Hydrogen in a hard sphere with a field gradient

In atomic units and without spin, H = ½p² − 1/r + 0.09(2z² − x² − y²) in the continuum ball r < 4, with ψ = 0 at its wall. Enclose E, the lowest level with L_z = 0 and even parity in z. Levels are counted within that sector.

Bounds are rounded outwards (lower ones and floors down, upper ones up). Gaps come from the printed numbers.

Split off U = 0.09(2z² − x² − y²), which is at least −1.44 in the ball. The rest separates, and local energies bound its first levels:
level | orbital | at least | with U = −1.44
1 | 1s | −0.4833 | −1.9233
2 | 2s | 0.4202 | −1.0198
3 | 3d | 0.6213 | −0.8187
4 | 5g | 1.7299 | 0.2899

Try f = (4 − r)Y(0, 0), where Y(ℓ, m) are normalized spherical harmonics with Condon–Shortley signs.
  (2z² − x² − y²)Y(0, 0) = r²[(2√5/5)Y(2, 0)], and ⟨r²⟩ = 32/7.
With ⟨½p²⟩ = 5/16 and ⟨1/r⟩ = 5/8, E ≤ 0.3125 − 0.625 ≤ −0.3125, and the variance is 0.3733. Temple's bound E ≥ ⟨H⟩ − variance/(ρ − ⟨H⟩) needs a floor ρ under level 2 but above ⟨H⟩, and −1.0198 is too low.

To raise it, replace U by sU − 1.44(1 − s), so that every level rises with s. A floor ρ for one level then stays valid at larger s. There, each negative root of (H − ρ)v = μ(H − ρ)²v in a basis gives a floor ρ + 1/μ for one of the levels below (Lehmann). With 56 polynomials, and each s chosen beforehand from their Ritz values:
s | floor used | new floors, from level 1 | seconds, given the matrices
0.55 | 0.2899 for level 4 | −1.1477, −0.3715, 0.2289 | 0.003
1 | 0.2289 for level 3 | −0.5395, 0.1063 | 0.002
With ρ = 0.1063 as the floor for level 2, the single function f gives E ≥ −0.31250 − 0.3733/0.4188 ≥ −1.21. Four orthogonal functions, each normalized, do better:
function | row of H | row of H² | coefficient
(4 − r)Y(0, 0) | −0.313, 0.331, 0.444, 0 | 0.4709, 0.2090, 0.5195, 0.3890 | 10
(4 − r)(r − 2)Y(0, 0) | 0.331, 0.438, 0.470, 0.325 | 0.2090, 1.2564, 1.2751, 1.7875 | −1
r²(4 − r)Y(2, 0) | 0.444, 0.470, 1.169, 0.649 | 0.5195, 1.2751, 2.9704, 4.7406 | −3
r²(4 − r)(r − 14/5)Y(2, 0) | 0, 0.325, 0.649, 2.925 | 0.3890, 1.7875, 4.7406, 17.0029 | 1
That mixture has ⟨H⟩ ≈ −52.4/111 ≈ −0.472, ⟨H²⟩ ≈ 40.1449/111 ≈ 0.3617 and variance 0.139, so −0.72 ≤ E ≤ −0.47.

Lehmann's lower bound is Temple's for the best mixture. Here it and Ritz's upper bound use polynomials in r, x, y and z that vanish at the wall, and Δ ≈ 0.646 is the distance to level 2.
degree | functions | Lehmann from 0.1063 | Ritz | gap/Δ | seconds, given the matrices
1 | 1 | −1.21 | −0.31 | 1.4 | 0.003
2 | 2 | −0.87 | −0.43 | 0.68 | 0.003
3 | 4 | −0.63 | −0.52 | 0.17 | 0.003
4 | 6 | −0.551 | −0.534 | 0.026 | 0.003
5 | 9 | −0.5402 | −0.5385 | 0.0026 | 0.003
7 | 16 | −0.539456 | −0.539398 | 9.0e-5 | 0.003
9 | 25 | −0.5394384 | −0.5394352 | 5.0e-6 | 0.004
11 | 36 | −0.53943636 | −0.53943612 | 3.7e-7 | 0.004
The first floor, −1.0198, is below E itself.

The best function has ⟨2z² − x² − y²⟩ ≈ −1.36 (f has 0), and its largest weights are 0.9524 on Y(0, 0), 0.0458 on Y(2, 0), 0.0017 on Y(4, 0), 3.9e-5 on Y(6, 0) and 5.3e-7 on Y(8, 0) (uncertified).

Scaling the applied field:
factor | steps in s | level 2's floor before | after | lower | upper
0.1 | 1 | 0.2762 | 0.4107 | −0.483838 | −0.483836
0.3 | 1 | −0.0118 | 0.3605 | −0.488226 | −0.488224
0.7 | 2 | −0.5878 | 0.2213 | −0.509874 | −0.509873
1 | 2 | −1.0198 | 0.1063 | −0.539437 | −0.539436
1.3 | 5 | −1.4518 | −0.0084 | −0.584902 | −0.584901